Band bottom of a centred rectangular array of quantum dots with plane group c2mm

A particle in the infinite continuum has H = −∇²/(4π²) + V. The cell is spanned by perpendicular vectors of lengths 1 and 1.25, with the extra translation (1/2, 1/2). With centres in fractional coordinates, V = −2.5 in discs of radius 0.15 centred at (0, 0.2) and (0, 0.8); V = −2.5 in discs of radius 0.07 centred at (1/4, 0) and (1/4, 1/2); and V = 0 elsewhere. Bound its least energy E₀.

Bounds are rounded outwards (lower ones down, upper ones up), and each term in a sum's upper bound is rounded up. Percentage widths come from the printed numbers.

The discs fill f = 4×π×0.15²/1.25 ≈ 0.226195 and 4×π×0.07²/1.25 ≈ 0.04926 of the cell. So ⟨V⟩ ≈ −0.68864, its variance is σ² ≈ 1.2474, and −2.5 ≤ E₀ ≤ −0.688. Wave vectors are listed in the reciprocal basis, so exp(2πi G·r) is periodic for integers G = (h, j) with h + j even, and |G|² = h² + 0.64j². The ground state is periodic, and every wave but the constant has kinetic energy t = |G|² ≥ 1.64. Temple's bound fails, since 1.64 − 2.5 doesn't exceed ⟨V⟩. Capping all those t at 1.64 lowers H to 1.64 + V minus 1.64 times the projector on the constant. So E is a lower bound if 1.64 + V − E is positive, with harmonic mean at least 1.64. At E = −1.577 that mean is 1/(0.226195/0.717 + 0.04926/0.717 + 0.724545/3.217) ≈ 1.6410.

The Fourier coefficients are V(G) = Σ V f F S, where F = 2J₁(x)/x at x = 2π|G| × radius, and S is the mean of exp(−2πi G·r) over the centres. Let w sum |V(G)|² over a set of equivalent G, so that by Parseval the w total σ². Off the constant, H ≥ t − 2.5, so by the Schur complement any E below −0.86 with Σ w/(t − 2.5 − E) ≤ ⟨V⟩ − E is a lower bound. Try E = −1.193, with F and w calculated from unrounded values:

G | count | t | x | F | S | w | w/(t − 1.307) ≤
(1, 1) | 4 | 1.64 | 1.21, 0.56 | 0.829, 0.961 | 0.309, 0 | 0.08387 | 0.2519
(0, 2) | 2 | 2.56 | 1.51, 0.70 | 0.741, 0.939 | −0.809, 1 | 0.09992 | 0.0798
(2, 0) | 2 | 4 | 1.88, 0.88 | 0.617, 0.906 | 1, −1 | 0.1126 | 0.0419
(2, 2) | 4 | 6.56 | 2.41, 1.13 | 0.428, 0.850 | −0.809, −1 | 0.3616 | 0.0689
(1, 3) | 4 | 6.76 | 2.45, 1.14 | 0.415, 0.845 | −0.809, 0 | 0.1445 | 0.0265
(3, 1) | 4 | 9.64 | 2.93, 1.37 | 0.250, 0.784 | 0.309, 0 | 0.00765 | 0.0010
(0, 4) | 2 | 10.24 | 3.02, 1.41 | 0.221, 0.772 | 0.309, 1 | 0.03574 | 0.0041
(2, 4) | 4 | 14.24 | 3.56, 1.66 | 0.064, 0.693 | 0.309, −1 | 0.0220 | 0.0018

The remaining 0.380, or 30% of σ², has t ≥ 14.76 and adds at most 0.0283. The total, 0.5042, is under ⟨V⟩ − E ≥ 0.5043, so E₀ ≥ −1.193, which beats −1.577.

Now keep all waves below t = Λ, and write [g] for a function's matrix in them. Schur's bound subtracts ([V²] − [V]²)/(Λ − 2.5 − E) from [V]. Capping the kinetic energy at Λ replaces [V] by [1/(Λ + V − E)]⁻¹ − Λ + E, since a positive g is at least [1/g]⁻¹. Either way, E is a lower bound if t plus that matrix has no eigenvalue below E.

waves | Λ | Ritz (upper) | Schur | capped | width/(⟨V⟩ − E₀) | time
1 | 1.64 | −0.68 | −1.90 | −1.58 | 357% | 6 ms
9 | 6.56 | −0.82 | −1.04 | −1.01 | 75% | 6 ms
23 | 14.2 | −0.930 | −0.965 | −0.962 | 13% | 7 ms
67 | 36 | −0.9377 | −0.9459 | −0.9456 | 3.1% | 17 ms
199 | 102 | −0.9403 | −0.9419 | −0.9419 | 0.63% | 75 ms
593 | 306 | −0.94069 | −0.94100 | −0.94100 | 0.12% | 0.7 s

So −0.94100 ≤ E₀ ≤ −0.94069. From 67 waves on, the width falls about as Λ^−1.5. The Ritz state has kinetic energy 0.29, and 46% and 3.4% of its weight in the two sets of discs, which fill 23% and 4.9%.

Second-order perturbation theory has Σw/t ≈ 0.0511 + 0.0390 + 0.0282 + 0.0551 + 0.0214 + 0.0008 + 0.0035 + 0.0015, plus at most 0.0258. Its energy, in [−0.916, −0.889], is provably too high.

At other strengths:

V scaled by | ⟨V⟩ | capped, one wave | E₀ from 199 waves
−1 | 0.689 | 0.293 | [0.5197, 0.5209]
0.25 | −0.172 | −0.228 | [−0.1861, −0.1859]
1 | −0.689 | −1.577 | [−0.9419, −0.9403]
4 | −2.755 | −8.870 | [−6.542, −6.525]